8 to 400 bosons with springs and a Gaussian force in two dimensions

N identical bosons move in the two-dimensional continuum at zero total momentum, with H = Σpᵢ²/2m + Σv(rᵢⱼ) and
v(r) = r² + 30 exp(−r²).
Units are ħ = m = 1. Bound ε, the ground-state energy divided by the number of pairs N(N − 1)/2, for N = 8, 25, 40 and 400.

Bounds are rounded outwards (lower ones down, upper ones up), as are the terms that add up to them. Percentages come from the printed numbers.

H is the sum over pairs of h = ap² + v with a = 2/N, so ε is at least h's lowest level (Hall–Post). Averaging over triples or quadruples instead needs the ground state of three or four bosons with ħ²/m = 3a/2 or 2a, which Temple's inequality can enclose. A real state also has a structure factor S(q) = 1 + (N − 1)⟨exp(iq·r)⟩ ≥ 0, which the pair problem ignores. Any φ with a positive Fourier transform makes use of it: Σφ(rᵢⱼ) ≥ −Nφ(0)/2, so ε is at least the lowest level of h − φ, less φ(0)/(N − 1). For φ = Σc exp(−(r/b)²) the condition is Σcb² exp(−b²q²/4) > 0, which is checked for all q. Where S is negative, φ is fitted with up to two, four and six Gaussians, and a fit is shown only if it closes a further 1% of the gap. From above, a Gaussian in which each component of r has variance s gives ε ≤ a/2s + 2 s + 30/(1 + 2s), and a Hartree state puts every particle in one round orbital of freer shape.

N = 8. At a = 0.25, ε ≥ 5.64. Three bosons could give at most 17.72/3, but no gain was certified. Four bosons could give at most 39.37/6, but no gain was certified. The lowest level of h has S(1.96) ≈ −1.30, which no real state can have. With φ = 28.8 exp(−(r/1.3)²) − 24.5 exp(−(r/1.9)²) + 5.9 exp(−(r/2.7)²), ε ≥ 7.21 − 10.2/7 ≥ 5.75 (0.4 s). With five Gaussians, ε ≥ 8.04 − 13.3/7 ≥ 6.14 (0.8 s). At s = 2.26, ε ≤ 0.06 + 9.96 = 10.02, and the Hartree state gives 9.57.

N = 25. At a = 0.08, ε ≥ 5.12. Three bosons could give at most 15.84/3, but no gain was certified. Four bosons could give at most 36.10/6, but no gain was certified. The lowest level of h has S(2.01) ≈ −7.61, which no real state can have. With φ = 49.1 exp(−r²) − 25 exp(−(r/1.4)²), ε ≥ 7.28 − 24.1/24 ≥ 6.27 (0.5 s). With φ = 7.7 exp(−(r/0.91)²) + 52.9 exp(−(r/1.3)²) − 50.1 exp(−(r/1.8)²) + 10.5 exp(−(r/2.6)²), ε ≥ 8.35 − 21/24 ≥ 7.47 (1.1 s). With six Gaussians, ε ≥ 8.55 − 19.8/24 ≥ 7.72 (1.9 s). At s = 2.24, ε ≤ 0.02 + 9.96 = 9.98, and the Hartree state gives 9.50.

N = 40. At a = 0.05, ε ≥ 4.97. Three bosons could give at most 15.34/3, but no gain was certified. Four bosons could give at most 35.23/6, but no gain was certified. The lowest level of h has S(2.02) ≈ −13.3, which no real state can have. With φ = 47.9 exp(−(r/0.99)²) − 23.9 exp(−(r/1.4)²), ε ≥ 7.14 − 24/39 ≥ 6.52 (0.7 s). With φ = 8.2 exp(−(r/0.9)²) + 52.4 exp(−(r/1.3)²) − 49.5 exp(−(r/1.8)²) + 10.3 exp(−(r/2.6)²), ε ≥ 8.27 − 21.4/39 ≥ 7.72 (2.3 s). With four Gaussians, ε ≥ 8.43 − 20.2/39 ≥ 7.91 (3.0 s). At s = 2.24, ε ≤ 0.02 + 9.96 = 9.98, and the Hartree state gives 9.48.

N = 400. At a = 0.005, ε ≥ 4.58. The lowest level of h has S(2.06) ≈ −155, which no real state can have. With φ = 42.3 exp(−(r/0.97)²) − 18.3 exp(−(r/1.4)²), ε ≥ 6.35 − 24/399 ≥ 6.28 (0.9 s). With φ = 7.3 exp(−(r/0.88)²) + 54.1 exp(−(r/1.3)²) − 51.8 exp(−(r/1.8)²) + 11.7 exp(−(r/2.5)²), ε ≥ 8.23 − 21.3/399 ≥ 8.17 (3.1 s). At s = 2.24, ε ≤ 0.01 + 9.96 = 9.97, and the Hartree state gives 9.43.

Summary. The Hall–Post gap runs up to the Hartree bound, so it includes that state's own error. It is relative to the Hartree state's height above min v ≈ 4.40, and the next column gives the share of it that this step closes.
N | Hall–Post gap | φ | energy per particle
8 | 76% | 13% | [21.49, 33.50]
25 | 86% | 59% | [92.64, 114.0]
40 | 89% | 65% | [154.2, 184.9]
400 | 96% | 74% | [1629, 1882]